Slowest relaxation of collisions that conserve two charges

N particles react by
A + C ⇌ 2B, k = 3 forward, 3 back
A + E ⇌ B + D, k = 2 forward, 1 back
B + E ⇌ C + D, k = 6 forward, 3 back
at rates k·nn′/N, or k·n(n − 1)/N for like reactants. Bound the master equation's least nonzero decay rate Δ, over all compositions, as N → ∞.

All bounds are rounded outwards (lower ones down, upper ones up). The percentage width comes from the printed bounds.

Write dp/dt = −Hp/N. Detailed balance holds at A:B:C:D:E = 1:1:1:2:1, so H is similar to a sum of positive terms hᵢⱼ, one for each pair of particles. It conserves n(B) + 2n(C) − n(D) and n(B) + 2n(C) + n(E). Two particles: H = [[3,−6], [−3,6]] on AC,BB; H = [[2,−1], [−2,1]] on AE,BD; H = [[6,−3], [−6,3]] on BE,CD; and H = 0 on any other pair. So a pair term has norm 9.

Upper bounds. The fractions obey a′ = −3ac − 2ae + 3b² + bd, b′ = 6ac + 2ae − 6b² − bd − 6be + 3cd, c′ = −3ac + 3b² + 6be − 3cd, d′ = 2ae − bd + 6be − 3cd, e′ = −2ae + bd − 6be + 3cd. Near an equilibrium, linear observables are eigenfunctions up to an error of order 1/√N, so each nonzero eigenvalue x of the linearized dynamics is at least Δ. Among the species present, its matrix is minus the Jacobian. For absent species it is instead minus the rate matrix of one such particle in that background, which counts as lost when a reaction leaves two of them. A search for equilibria with low x gave these examples. By composition A:B:C:D:E,
1:0:0:0:0 has [[0,0,0,0,0], [0,0,0,0,0], [0,0,3,0,0], [0,0,0,0,0], [0,0,0,0,2]], x³(x − 2)(x − 3) = 0, so Δ ≤ 2.
0:0:0:1:0 has [[0,0,0,0,0], [0,1,0,0,0], [0,0,3,0,0], [0,0,0,0,0], [0,0,0,0,0]], x³(x − 1)(x − 3) = 0, so Δ ≤ 1.
0:0:0:0:1 has [[2,0,0,0,0], [0,6,0,0,0], [0,0,0,0,0], [0,0,0,0,0], [0,0,0,0,0]], x³(x − 2)(x − 6) = 0, so Δ ≤ 2.
1:0:0:12:0 has [[0,0,0,0,0], [0,12,0,0,−2], [0,0,39,0,0], [0,0,0,0,0], [0,−12,0,0,2]]/13, x³(13x − 14)(x − 3) = 0, so Δ ≤ 14/13.
0:0:0:4:1 has [[2,−4,0,0,0], [−2,10,−12,0,0], [0,−6,12,0,0], [0,0,0,0,0], [0,0,0,0,0]]/5, x³(25x² − 120x + 84) = 0, so Δ ≤ (12 − 2√15)/5 ≤ 0.8509.
36:6:1:432:36 has [[75,−468,108,−6,72], [−78,720,−1512,3,−36], [3,−252,1404,3,−36], [−72,216,1296,9,−108], [72,−216,−1296,−9,108]]/511, x³(261121x² − 1183476x + 945027) = 0, so Δ ≤ 1.035.

Lower bounds. H² sums products of pair terms that coincide (≥ 0), share one particle (T) or are disjoint (R ≥ 0). If T + tR ≥ κH for n particles and some fixed t, averaging over the n-subsets of N particles gives T + tR(n − 3)/(N − 3) ≥ κH(N − 2)/(n − 2). For large N the left side is at most H², so Δ ≥ κ/(n − 2). For n = 3, κ is the least generalized eigenvalue away from the zero mode. On the classes of connected states on which H acts, leaving out repeated spectra:
AAC,ABB: H = [[6,−6], [−6,6]], T = [[18,−18], [−18,18]], κ = 3
AAE,ABD: H = [[4,−1], [−4,1]], T = [[8,−2], [−8,2]], κ = 2
ABC,BBB: H = [[3,−18], [−3,18]], T = [[36,−216], [−36,216]], κ = 12
ABE,ACD,BBD: H = [[8,−3,−2], [−6,6,−6], [−2,−3,8]], T = [[26,−9,−8], [−18,18,−18], [−8,−9,26]], (κ − 3)(5κ − 17) = 0, κ = 3
ACE,BBE,BCD: H = [[5,−6,−1], [−3,18,−3], [−2,−12,4]], T = [[12,−72,12], [−36,216,−36], [24,−144,24]], κ(κ − 12) = 0, κ = 0
ADE,BDD: H = [[2,−2], [−2,2]], T = [[2,−2], [−2,2]], κ = 1
AEE,BDE,CDD: H = [[4,−1,0], [−4,7,−6], [0,−6,6]], T = [[8,−8,6], [−32,32,−24], [24,−24,18]], κ(κ − 5) = 0, κ = 0
BEE,CDE: H = [[12,−3], [−12,3]], T = [[72,−18], [−72,18]], κ = 6
That proves nothing.
For n = 4, t = 1, κ is the least generalized eigenvalue away from the zero mode. On the worst classes of connected states on which H acts, leaving out repeated spectra:
AAAE,AABD: H = [[6,−1], [−6,1]], T + R = [[24,−4], [−24,4]], κ = 4
AACE,ABBE,ABCD,BBBD: H = [[10,−6,−1,0], [−6,20,−3,−3], [−4,−12,7,−18], [0,−2,−3,21]], T + R = [[74,−114,4,36], [−114,310,−39,−60], [16,−156,86,−306], [24,−40,−51,330]], (κ − 15)(47κ² − 956κ + 2930) = 0, κ = 3.760
AADE,ABDD: H = [[4,−2], [−4,2]], T + R = [[12,−6], [−12,6]], κ = 3
AAEE,ABDE,ACDD,BBDD: H = [[8,−1,0,0], [−8,9,−6,−4], [0,−6,9,−6], [0,−2,−3,10]], T + R = [[48,−14,6,4], [−112,70,−42,−28], [48,−42,54,−36], [16,−14,−18,60]], (κ − 6)(κ² − 12κ + 28) = 0, κ = 6 − 2√2
ABEE,ACDE,BBDE,BCDD: H = [[16,−3,−2,0], [−12,8,−6,−2], [−4,−3,20,−6], [0,−2,−12,8]], T + R = [[180,−39,−48,18], [−156,62,−66,10], [−96,−33,330,−108], [72,10,−216,80]], 14κ³ − 419κ² + 3384κ − 5241 = 0, κ = 2.020
ACCE,BBCE,BCCD: H = [[8,−6,−1], [−6,18,−6], [−2,−12,7]], T + R = [[42,−90,24], [−90,270,−90], [48,−180,66]], (κ − 2)(κ − 15) = 0, κ = 2
ACEE,BBEE,BCDE,CCDD: H = [[7,−6,−1,0], [−3,30,−3,0], [−4,−24,10,−12], [0,0,−6,12]], T + R = [[32,−144,4,12], [−72,720,−90,36], [16,−720,164,−156], [24,144,−78,108]], 4κ³ − 143κ² + 1131κ − 1296 = 0, κ = 1.376
ADDE,BDDD: H = [[2,−3], [−2,3]], T + R = [[4,−6], [−4,6]], κ = 2
ADEE,BDDE,CDDD: H = [[4,−2,0], [−4,8,−9], [0,−6,9]], T + R = [[12,−18,18], [−36,66,−72], [24,−48,54]], κ² − 9κ + 6 = 0, κ = (9 − √57)/2
AEEE,BDEE,CDDE: H = [[6,−1,0], [−6,13,−6], [0,−12,6]], T + R = [[24,−16,6], [−96,136,−60], [72,−120,54]], κ² − 13κ + 24 = 0, κ = (13 − √73)/2
So Δ ≥ 0.362.

Lower bounds on Δ as n grows. Knabe's version uses only the n-particle gap ε and the pair term's norm, and the other columns are κ/(n − 2):
n | largest matrix | gap ε of H ≥ | Knabe (ε − 9)/(n − 2) | t = 0 | t = 1 | t = 100 | seconds
3 | 3 | 4 | none | none | none | none | 0.03
4 | 4 | 4.821 | none | 0.362 | 0.362 | 0.362 | 0.1
5 | 6 | 5.553 | none | 0.525 | 0.525 | 0.525 | 0.2
7 | 9 | 7.212 | none | 0.682 | 0.682 | 0.682 | 0.5
10 | 16 | 9.794 | 0.0992 | 3/4 | 3/4 | 3/4 | 1
15 | 31 | 14.04 | 0.387 | 0.791 | 0.791 | 0.791 | 3

So 0.791 ≤ Δ ≤ 0.8509, a width of 7.0% of the upper bound. A worst state (uncertified) at n = 15, t = 100 has mean composition 4:1:2:72:21%, against 0:0:0:80:20% for the best equilibrium above.